Anisotropic Rabi model with a Stark term and a Kerr term: which of two sectors lies lower

A doublet (σz = ±1, σ₊ = σ₋† = |↑⟩⟨↓|) couples to an untruncated oscillator a. In units of a's quantum,
H = a†a + 0.1σz − 0.5σz a†a + 0.2a†²a² + 1.5(aσ₊ + a†σ₋) + 0.4(a†σ₊ + aσ₋).
E₁ is the lowest energy among the states that H connects to |0,↓⟩ (no quanta), and E₂ the same for |0,↑⟩. Enclose E₂ − E₁.

Bounds are rounded outwards (lower ones down, upper ones up), and pivots are rounded down. Gaps come from the printed numbers.

First sector. aσ₊ annihilates |0,↓⟩, and a†σ₊ and a†σ₋ alternately generate |0,↓⟩, |1,↑⟩, |2,↓⟩, |3,↑⟩, |4,↓⟩, …. In this chain d(n) = ⟨n|H|n⟩ and β(n) = ⟨n−1|H|n⟩², counting sites from 0.
|2j,↓⟩: d(2j) = 2j − 0.1 + 0.5(2j) + 0.2(2j)(2j−1) = 0.8j² + 2.6j − 0.1, β(2j) = 2.25(2j).
|2j+1,↑⟩: d(2j+1) = (2j+1) + 0.1 − 0.5(2j+1) + 0.2(2j+1)(2j) = 0.8j² + 1.4j + 0.6, β(2j+1) = 0.16(2j+1).
Thus d = −0.1, 0.6, 3.3, 2.8, 8.3, 6.6, 14.9, 12, … and β = 0, 0.16, 4.5, 0.48, 9, 0.8, 13.5, 1.12, ….

Second sector. aσ₋ annihilates |0,↑⟩, and a†σ₋ and a†σ₊ alternately generate |0,↑⟩, |1,↓⟩, |2,↑⟩, |3,↓⟩, |4,↑⟩, ….
|2j,↑⟩: d(2j) = 2j + 0.1 − 0.5(2j) + 0.2(2j)(2j−1) = 0.8j² + 0.6j + 0.1, β(2j) = 0.16(2j).
|2j+1,↓⟩: d(2j+1) = (2j+1) − 0.1 + 0.5(2j+1) + 0.2(2j+1)(2j) = 0.8j² + 3.4j + 1.4, β(2j+1) = 2.25(2j+1).
Thus d = 0.1, 1.4, 1.5, 5.6, 4.5, 11.4, 9.1, 18.8, … and β = 0, 2.25, 0.32, 6.75, 0.64, 11.25, 0.96, 15.75, ….

In the second sector, ψ = (50, −35, 14, −6) has Σψ² = 3957 and Σdψ² = 250 + 1715 + 294 + 201.6 = 2460.6, and the links subtract 2(1750√2.25 + 490√0.32 + 84√6.75) ≥ 6240.8, so ⟨H⟩ ≤ (2460.6 − 6240.8)/3957 ≤ −0.955. For any weight q > 0, a link can lower the energy by at most qψ(n)² + (β/q)ψ(n−1)², by a completed square. So H ≥ diag R, with R(n) = d(n) − q(n) − β(n+1)/q(n+1) and q(0) = 0. In the first sector, q(2j) = 2(2j) and q(2j+1) = 0.8(2j+1) give
R(2j) = 0.8j² + 2.6j − 0.1 − 2(2j) − 0.2 = 0.8j² − 1.4j − 0.3,
R(2j+1) = 0.8j² + 1.4j + 0.6 − 0.8(2j+1) − 1.125 = 0.8j² − 0.2j − 1.325.
Beyond site 4, R(n) ≥ R(5) = 1.475 ≥ x = −0.788, so there the pivots of H − x, eliminated inwards by p(n) = d(n) − x − β(n+1)/p(n+1), are at least q(n). From q(5) = 4, rounding down:
p(4): 9.088 − 0.8/4 → 8.888
p(3): 3.588 − 9/8.888 → 2.575
p(2): 4.088 − 0.48/2.575 → 3.901
p(1): 1.388 − 4.5/3.901 → 0.234
p(0): 0.688 − 0.16/0.234 → 0.004
All are positive, so E₁ ≥ −0.788 > −0.955 ≥ E₂.

Conversely, for E₁, ψ = (12, −20, 11, −3, 1) has Σψ² = 675 and Σdψ² = −14.4 + 240 + 399.3 + 25.2 + 8.3 = 658.4, and the links subtract 2(240√0.16 + 220√4.5 + 33√0.48 + 3√9) ≥ 1189.1, so ⟨H⟩ ≤ (658.4 − 1189.1)/675 ≤ −0.786. For E₂, q(2j) = 2j and q(2j+1) = 2(2j+1) give
R(2j) = 0.8j² + 0.6j + 0.1 − 2j − 1.125 = 0.8j² − 1.4j − 1.025,
R(2j+1) = 0.8j² + 3.4j + 1.4 − 2(2j+1) − 0.16 = 0.8j² − 0.6j − 0.76.
Beyond site 3, R(n) ≥ R(4) = −0.625 ≥ x = −0.958, and from q(4) = 4:
p(3): 6.558 − 0.64/4 → 6.398
p(2): 2.458 − 6.75/6.398 → 1.402
p(1): 2.358 − 0.32/1.402 → 2.129
p(0): 1.058 − 2.25/2.129 → 0.001
Hence 0.167 ≤ E₁ − E₂ ≤ −0.786 + 0.958 = 0.172.

With more digits, and the two gaps' sum relative to the splitting of about 0.170:
last site kept | E₁ | E₂ | both gaps/splitting | decided | time
1 | [−0.90, −0.28] | [−1.63, −0.88] | 8.1 | no | 6 ms
2 | [−0.790, −0.754] | [−0.961, −0.925] | 0.42 | yes | 6 ms
3 | [−0.789, −0.777] | [−0.9570, −0.9556] | 0.079 | yes | 9 ms
4 | [−0.78675, −0.78646] | [−0.95688, −0.95662] | 0.0032 | yes | 5 ms
6 | [−0.78663628, −0.78663597] | [−0.95682324, −0.95682300] | 3.2e-6 | yes | 8 ms
So −0.17018727 ≤ E₂ − E₁ ≤ −0.17018672 from the last row, against 0.2 without the coupling. The last row's upper states have ⟨a†a⟩ ≈ 1.00 and ⟨σz⟩ ≈ 0.231, against ⟨a†a⟩ ≈ 0.439 and ⟨σz⟩ ≈ 0.359 (uncertified).

With the couplings scaled by λ:
λ | E₂ − E₁
0.25 | [0.114, 0.115]
0.5 | [−0.0653, −0.0652]
0.75 | [−0.180, −0.179]
1 | [−0.171, −0.170]
1.25 | [−0.110, −0.109]
1.5 | [−0.0424, −0.0423]
2 | [0.0351, 0.0352]
Both levels are continuous in λ, so they cross between λ = 0.25 and 0.5, and again between 1.5 and 2.